A particle in a polyiamond of 41 triangles

·· ▲A ▼B ▲C ·· ▲D ·· ·· ·· ··
·· ▼E ▲F ▼G ▲H ▼I ·· ·· ·· ··
·· ▲J ▼K ▲L ▼M ▲N ▼O ▲P ·· ··
▲Q ▼R ▲S ▼T ▲U ▼V ▲W ▼X ▲Y ··
▼Z ▲a ▼b ▲c ▼d ▲e ▼f ▲g ▼h ▲i
▲j ▼k ▲l ▼m ·· ▼n ·· ▼o ·· ··

These equilateral triangles of side 1 are joined along their common edges. Bound the lowest eigenvalue λ₁ of the continuum −∇² with hard walls. Where is the particle?

Bounds are rounded outwards (lower ones down, upper ones up), and the tabulated levels μ are rounded down. Gaps come from the printed bounds.

The area is 41√3/4, so Faber–Krahn gives λ₁ ≥ 1.023. Along the three lattice directions, chord lengths ℓ are at most (6, 5, 5) in T; (6, 6, 4) in M; (6, 5, 4) in L and V. Each chord costs at least π²/ℓ², |∇ψ|² is 2/3 of the three squared derivatives' sum, and no triangle, listed or not, has a smaller Σ1/ℓ² than the first, so λ₁ ≥ (2π²/3)(1/36 + 1/25 + 1/25) ≥ 0.7091.

Crouzeix–Raviart functions are linear on each triangle and match only at edge midpoints. Their lowest level μ obeys μu = 16u − 4s, where s sums u over the other edges of an edge's two triangles. By Collatz–Wielandt, the largest s/u for any positive u on the 50 inner edges bounds μ from below:

edge | u | s | s/u ≤
AB | 5 | 9 + 8 = 17 | 3.400
AE | 9 | 5 + 25 = 30 | 3.334
BC | 8 | 5 + 23 = 28 | 3.500
CG | 23 | 8 + 37 + 40 = 85 | 3.696
DI | 8 | 29 | 3.625
EF | 25 | 9 + 37 + 46 = 92 | 3.680
FG | 37 | 23 + 25 + 46 + 40 = 134 | 3.622
FK | 46 | 25 + 37 + 40 + 67 = 169 | 3.674
GH | 40 | 23 + 37 + 29 + 57 = 146 | 3.650
HI | 29 | 8 + 40 + 57 = 105 | 3.621
HM | 57 | 40 + 29 + 75 + 67 = 211 | 3.702
JK | 40 | 46 + 35 + 67 = 148 | 3.700
JR | 35 | 40 + 30 + 59 = 129 | 3.686
KL | 67 | 46 + 40 + 75 + 86 = 247 | 3.687
LM | 75 | 57 + 67 + 86 + 67 = 277 | 3.694
LT | 86 | 67 + 75 + 83 + 92 = 317 | 3.687
MN | 67 | 57 + 75 + 43 + 73 = 248 | 3.702
NO | 43 | 67 + 73 + 19 = 159 | 3.698
NV | 73 | 67 + 43 + 87 + 73 = 270 | 3.699
OP | 19 | 43 + 26 = 69 | 3.632
PX | 26 | 19 + 50 + 26 = 95 | 3.654
QR | 30 | 35 + 16 + 59 = 110 | 3.667
QZ | 16 | 30 + 26 = 56 | 3.500
RS | 59 | 35 + 30 + 83 + 69 = 217 | 3.678
ST | 83 | 86 + 59 + 69 + 92 = 306 | 3.687
Sb | 69 | 59 + 83 + 50 + 61 = 253 | 3.667
TU | 92 | 86 + 83 + 87 + 84 = 340 | 3.696
UV | 87 | 73 + 92 + 84 + 73 = 322 | 3.702
Ud | 84 | 92 + 87 + 67 + 64 = 310 | 3.691
VW | 73 | 73 + 87 + 50 + 60 = 270 | 3.699
WX | 50 | 26 + 73 + 60 + 26 = 185 | 3.700
Wf | 60 | 73 + 50 + 54 + 43 = 220 | 3.667
XY | 26 | 26 + 50 + 18 = 94 | 3.616
Yh | 18 | 26 + 25 + 12 = 63 | 3.500
Za | 26 | 16 + 50 + 28 = 94 | 3.616
ab | 50 | 69 + 26 + 28 + 61 = 184 | 3.680
ak | 28 | 26 + 50 + 12 + 15 = 103 | 3.679
bc | 61 | 69 + 50 + 67 + 39 = 225 | 3.689
cd | 67 | 84 + 61 + 39 + 64 = 248 | 3.702
cm | 39 | 61 + 67 + 15 = 143 | 3.667
de | 64 | 84 + 67 + 54 + 32 = 237 | 3.704
ef | 54 | 60 + 64 + 32 + 43 = 199 | 3.686
en | 32 | 64 + 54 = 118 | 3.688
fg | 43 | 60 + 54 + 25 + 19 = 158 | 3.675
gh | 25 | 18 + 43 + 19 + 12 = 92 | 3.680
go | 19 | 43 + 25 = 68 | 3.579
hi | 12 | 18 + 25 = 43 | 3.584
jk | 12 | 28 + 15 = 43 | 3.584
kl | 15 | 28 + 12 + 15 = 55 | 3.667
lm | 15 | 39 + 15 = 54 | 3.600

So μ ≥ 16 − 4×237/64 = 19/16, from de. Liu's bound 1/λ₁ ≤ 1/μ + (0.1893h)² allows for what such functions miss on triangles of side h. With h = 1 it gives λ₁ ≥ 1.139. From above, take a continuous piecewise linear ψ with these values on the lattice with h = 1/2, where dots lie on the wall:

         ·   ·   ·       ·
       ·   1   1   ·   ·   ·
     ·   1   3   3   ·   0   ·
       ·   3   6   5   3   ·
         ·   7  10   8   ·   ·   ·
       ·   8  13  14  11   7   4   ·
     ·   8  14  18  17  14  10   5   ·
   ·   6  13  18  19  18  14   9   4   ·
 ·   4  10  15  17  16  14  11   7   3   ·
   ·   5  10  12  11  10   8   6   3   1   ·
     ·   5   7   6   ·   3   ·   2   ·   ·   ·
   ·   2   3   3   ·   ·   ·   ·   ·
 ·   ·   ·   ·   ·       ·       ·

With Σψ² = 5635 and Σψψ′ = 15263 over neighbouring pairs, λ₁ ≤ 32(16905 − 15263)/(16905 + 15263) ≤ 1.634. On finer meshes, the same two methods give:

h | edges | μ | lower | upper | gap/upper | time
1/2 | 223 | 1.3955 | 1.378 | 1.621 | 15% | 20 ms
1/4 | 938 | 1.45276 | 1.448 | 1.541 | 6.0% | 30 ms
1/8 | 3844 | 1.47628 | 1.475 | 1.512 | 2.4% | 80 ms
1/16 | 15560 | 1.486 | 1.485 | 1.501 | 1.1% | 1.0 s (also bounding λ₂ to λ₅)

Given λ₂ ≥ 3.1 from the last mesh, Lehmann–Goerisch with 3549 quartic functions narrows this to 1.493108 ≤ λ₁ ≤ 1.493175.

From the largest down, the probabilities in the best trial state, and in brackets those of the Crouzeix–Raviart eigenvector at h = 1 (both uncertified), are T 10.9% (9.6%), U 10.8% (9.9%), V 8.3% (7.9%), L 7.9% (7.3%), S 7.5% (6.2%), d 6.1% (6.7%), b 5.3% (4.4%), M 5.0% (5.6%), W 4.8% (4.8%), N 4.7% (5.0%), c 3.8% (4.0%), K 3.4% (3.3%) and the other 29 together 21.5% (25.3%).